Freezing one spin at a time: a lower bound for an acyclic C₁₃H₁₅ cation in the Hubbard model

The neutral parent is C₁₃H₁₅, with the SMILES [CH2]C(=C)C=CC=CC=CC(=C)C=C. Its 13 carbons, numbered in that order, have one π orbital each, and the 12 bonds are 1–2–3, 4–5–…–11, 12–13, 2–4 and 10–12. The Hamiltonian is H = −t Σ hᵢⱼ + U Σ nᵢ↑nᵢ↓, where hᵢⱼ = Σσ (c†ᵢσ cⱼσ + h.c.) hops along a bond. Here t = 1 and U = 2, so energies are in units of t.

We bound E₀, the lowest energy of this finite lattice model with 12 π electrons, from below using only 13×13 matrices.

Bounds are rounded outwards (lower ones down, upper ones up), unless marked “about”. Gaps and percentages come from the printed numbers.

The Hückel levels are ±2.025, ±1.913, ±1.576, ±1.084, ±0.698, ±0.306 and 0, so 12 free electrons close a shell below a gap of 0.306. Minimizing the one-body part and the interaction separately gives about −15.20. From above, the best determinant found, with Sᶻ = 1, gives −9.874 and a matrix-product state of bond dimension 200 gives E₀ ≤ −10.641, a correlation energy of 0.767.

Every multiplet has a state with six electrons of each spin. Write H = H↑ + H↓, where H↑ has the up spins' one-body terms and half of the interaction. The down electrons don't move in H↑ (a Falicov–Kimball model), so its minimum is found by freezing them on six atoms, raising those by 1, and filling the lowest six levels. H↓ has the same minimum. There are 1,716 patterns, in 1,254 symmetry classes, and all were bounded in interval arithmetic in 0.1 s. These are the lowest eight and the highest two. A bond is cut if just one of its ends holds a frozen electron.

frozen on | equivalent patterns | bonds cut | moving electrons there | energy ≥
{1, 3, 4, 6, 8, 13} | 1 | 9 | 1.34 | −5.7606
{1, 3, 4, 6, 10, 13} | 1 | 10 | 1.38 | −5.7329
{1, 3, 4, 6, 8, 12} | 1 | 10 | 1.41 | −5.7188
{1, 3, 4, 8, 10, 13} | 1 | 10 | 1.39 | −5.7170
{1, 3, 7, 9, 11, 12} | 1 | 9 | 1.40 | −5.7114
{1, 3, 4, 6, 8, 10} | 1 | 11 | 1.44 | −5.7076
{1, 3, 4, 6, 11, 12} | 1 | 9 | 1.40 | −5.7000
{1, 3, 6, 8, 10, 13} | 1 | 10 | 1.42 | −5.6925
{2, 4, 5, 10, 12, 13} | 1 | 5 | not unique | −4.9030
{2, 8, 9, 10, 12, 13} | 1 | 5 | not unique | −4.9022

With {1, 3, 4, 6, 8, 13} frozen, the filled levels are −1.884, −1.513, −1.187, −0.696, −0.392 and −0.089, and the next is 1.000. Before rounding, the filled levels add up to the table's first energy, so E₀ ≥ 2×(−5.7606) = −11.5212. That closes 81% of the distance from −15.20 to the upper bound and leaves 115% of the correlation energy.

Nothing yet makes the frozen and the moving electrons share one density, as the two spins do at Sᶻ = 0 in any multiplet. Adding Σ wᵢ(nᵢ↑ − nᵢ↓) to H↑ and subtracting it from H↓ leaves H unchanged, and keeps the halves mirror images. A moving electron now pays wᵢ and a frozen one −wᵢ. The table gives mean densities per spin and atom for the pattern above, each rounded on its own, and tuned values of w, with w₁ = 0.

equivalent atoms | frozen | moving | trial state | w
1, 3 | 1 | 0.14 | 0.48 | 0
2 | 0 | 0.65 | 0.48 | 0.16
4 | 1 | 0.25 | 0.44 | 0.09
5 | 0 | 0.70 | 0.46 | 0.12
6 | 1 | 0.28 | 0.44 | 0.1
7 | 0 | 0.71 | 0.44 | 0.1
8 | 1 | 0.29 | 0.45 | 0.11
9 | 0 | 0.71 | 0.44 | 0.09
10 | 0 | 0.48 | 0.47 | 0.14
11 | 0 | 0.72 | 0.45 | 0.05
12 | 0 | 0.68 | 0.49 | 0.13
13 | 1 | 0.24 | 0.48 | 0.1

lowest patterns now | bonds cut | filled levels' sum ≥ | Σw over the pattern | energy ≥
{1, 3, 4, 6, 10, 13} | 10 | −5.1200 | 0.43 | −5.5500
{1, 3, 4, 8, 10, 13} | 10 | −5.1081 | 0.44 | −5.5481
{2, 6, 8, 10, 11, 13} | 10 | −4.8865 | 0.66 | −5.5465
{1, 2, 5, 7, 10, 13} | 10 | −4.9229 | 0.62 | −5.5429
{1, 3, 4, 6, 8, 10} | 11 | −5.1015 | 0.44 | −5.5415
{1, 3, 4, 6, 8, 13} | 9 | −5.1413 | 0.4 | −5.5413

So E₀ ≥ 2×(−5.5500) = −11.1000, and the gap shrinks by 48%, to 60% of the correlation energy. For other U and electron numbers N the same steps give:

U | N | a lowest pattern at w = 0 | bonds cut | E₀ ≥ | with tuned w | E₀ ≤ (determinant)
−4 | 12 | {2, 5, 7, 9, 11, 12} | 12 | −32.048 | −31.838 | −29.593
0.5 | 12 | {1, 3, 4, 6, 8, 13} | 9 | −14.053 | −13.890 | −13.770
4 | 12 | {1, 3, 4, 6, 8, 13} | 9 | −9.419 | −8.836 | −6.421
8 | 12 | {1, 3, 4, 6, 8, 13} | 9 | −7.219 | −6.611 | −3.974
16 | 12 | {1, 3, 4, 6, 8, 13} | 9 | −5.536 | −5.095 | −2.845
2 | 10 | {1, 3, 4, 9, 11} | 7 | −12.450 | −11.598 | −10.591
2 | 14 | {2, 5, 7, 9, 10, 11, 12} | 9 | −9.522 | −9.100 | −7.874